Is there a complete gap above band 1 of a square lattice with plane group p4?

An atom in the infinite continuum has H = −∇² + V with

V = 0.8 (cos x + cos y) + cos x cos y − 0.4 [cos(2x − y) + cos(x + 2y)].

Lengths are in units of a/2π and energies of (2πħ/a)²/2m, for a square of side a. Reciprocal vectors G = (h, j) have integer entries, and |G|² = h² + j². Bound Δ = min E₂(k) − max E₁(k), over the whole Brillouin zone of the primitive cell.

Bounds are rounded outwards (lower ones down, upper ones up), and squared distances are rounded up. Percentages and bounds on Δ come from the printed numbers, unless marked “before rounding” or “by slope”.

Term by term V ≥ −(0.8×2 + 1×1 + 0.4×2) = −3.4, and subdividing the cell proves V ≥ v = −1.53. Treated as separate oscillators (uncertified), the wells give no gap above band 1, to the digits shown.

well at (in units of π) | per primitive cell | V | curvatures κ | quanta √(2κ) | lowest level
(0.38, 0.87) | 4 | −1.53 | 1.81, 3.03 | 1.90, 2.46 | 0.65
(0, 0) | 1 | 1.80 | 0.200, 0.200 | 0.632, 0.632 | 2.43

Symmetry and time reversal leave 1/4 of the zone, a triangle with corners Γ = (0, 0), M = (1/2, 1/2) and M′ = (1/2, −1/2), where |k|² ≤ 1/2. Plane waves up to a cutoff give upper bounds. On the rest H(k) ≥ d(G) = (|G| − |k|max)² − 1.53. If every d exceeds 0.4, subtracting Σ V|G⟩⟨G|V/(d − 0.4) over them (Schur) gives a lower matrix, whose levels below 0.4 are lower bounds at every k. Where a coarse search puts the edges, the two matrices give:

G² up to | waves | least d | E₁ at M | E₂ at X = (1/2, 0)
2 | 9 | (√4 − 0.707)² − 1.53 ≈ 0.1 | ≤ −0.0654, no lower bound | ≤ 0.0580, no lower bound
5 | 21 | (√8 − 0.707)² − 1.53 ≈ 3.0 | [−0.1321, −0.0958] | [−0.0373, −0.0117]
13 | 45 | (√16 − 0.707)² − 1.53 ≈ 9.3 | [−0.11433, −0.11417] | [−0.02326, −0.02308]
29 | 97 | (√32 − 0.707)² − 1.53 ≈ 23.0 | [−0.1142799, −0.1142794] | [−0.0231911, −0.0231908]

With 97 waves, the symmetry points and corners show that Δ ≤ −0.0231 + 0.1143 = 0.0912:

k | levels for V = 0 | E₁ | E₂
Γ | 0, 1 (×4) | [−0.4227, −0.4226] | [0.3489, 0.3490]
X = (1/2, 0) | 1/4 (×2) | [−0.3050, −0.3049] | [−0.0232, −0.0231]
M | 1/2 (×4) | [−0.1143, −0.1142] | [−0.0046, −0.0045]

In between, use that H(k) − |k|² is affine in k. Cut the domain into six cells and freeze the lowest state of each centre. Its energy is at least E₁ and convex in k, so the corners prove E₁ ≤ −0.0639:

corners | top Ritz value there
Γ, (1/4, 1/4), (1/2, 0) | −0.3987, −0.3214, −0.2278
Γ, (1/2, 0), (1/4, −1/4) | −0.3987, −0.2278, −0.3214
(1/4, −1/4), (1/2, −1/4), M′ | −0.2973, −0.2192, −0.0639
(1/4, −1/4), (1/2, 0), (1/2, −1/4) | −0.2841, −0.2824, −0.2287
(1/4, 1/4), (1/2, 1/4), (1/2, 0) | −0.2841, −0.2287, −0.2824
(1/4, 1/4), M, (1/2, 1/4) | −0.2973, −0.0639, −0.2192

For E₂, cut the domain afresh, and in each cell add to the lower matrix a large multiple of the projector on the centre's lowest state. That has rank one, so the least eigenvalue μ is still at most E₂. For any point c, μ − |k − c|² is concave in k, so its least value at the corners bounds the whole cell. With rounded entries this gives E₂ ≥ −0.0902:

corners | μ there | c | squared distance to c | least difference
Γ, (1/4, 1/4), (1/2, 0) | 0.3468, 0.1032, −0.0892 | (1/2, 0) | 0.2500, 0.1250, 0 | −0.0892
Γ, (1/2, 0), (1/4, −1/4) | 0.3468, −0.0902, 0.1028 | (1/2, 0) | 0.2500, 0, 0.1250 | −0.0902
(1/4, −1/4), (1/2, −1/4), M′ | 0.0950, −0.0382, −0.0463 | (0.5, −0.39) | 0.0821, 0.0196, 0.0121 | −0.0584
(1/4, −1/4), (1/2, 0), (1/2, −1/4) | 0.0741, −0.0422, −0.0288 | (0.5, −0.1) | 0.0850, 0.0100, 0.0225 | −0.0522
(1/4, 1/4), (1/2, 1/4), (1/2, 0) | 0.0735, −0.0294, −0.0409 | (0.5, 0.1) | 0.0850, 0.0225, 0.0100 | −0.0519
(1/4, 1/4), M, (1/2, 1/4) | 0.0934, −0.0464, −0.0375 | (0.5, 0.39) | 0.0821, 0.0121, 0.0196 | −0.0585

Conversely, E₁ ≥ −0.11427989 at M and E₂ ≤ −0.02319084 at X = (1/2, 0), so Δ ≤ 0.09108905. The slack is the distance to that, as a share of its size. Now bisect the worst cell repeatedly, each half keeping its parent's bound if that is better. Here the corner values and distances aren't rounded. For comparison, the last column uses only that √(E + 1.53) has slope at most 1 in k, with at least as many cells.

cells | max E₁ ≤ | min E₂ ≥ | Δ ≥ | slack | time | Δ ≥, by slope
1 + 1 | −0.0062 | −0.3102 | −0.3040 | 434% | 12 ms | −2.0687
6 + 6 | −0.0639 | −0.0902 | −0.0263 | 129% | 0.1 s | −0.7377
24 + 24 | −0.1137 | −0.0393 | 0.0744 | 18% | 0.4 s | −0.2546
100 + 100 | −0.11427 | −0.02331 | 0.09096 | 0.14% | 1.7 s | −0.0276
100 + 400 | −0.11427944 | −0.02319108 | 0.09108836 | 0.00076% | 5.1 s | 0.0504

So 0.09108836 ≤ Δ ≤ 0.09108905, and the gap is complete. Before rounding, the cutoff's uncertainty in the two levels behind the upper bound makes up nearly all of this interval. Discarding the cells whose bounds rule them out puts the maximum within 0.00049 of M and the minimum within 0.004 of X = (1/2, 0), up to symmetry, so the gap is indirect.

The same proof at other depths gives:

V scaled by | max E₁ | min E₂ | Δ
0.25 | [0.3580, 0.3582] | [0.2914, 0.2915] | [−0.0668, −0.0665]
0.5 | [0.2078, 0.2080] | [0.2371, 0.2372] | [0.0291, 0.0294]
0.75 | [0.0502, 0.0504] | [0.1240, 0.1242] | [0.0736, 0.0740]
1 | [−0.11427989, −0.11427944] | [−0.02319108, −0.02319084] | [0.09108836, 0.09108905]

The gap opens between 0.25 and 0.5 times this depth.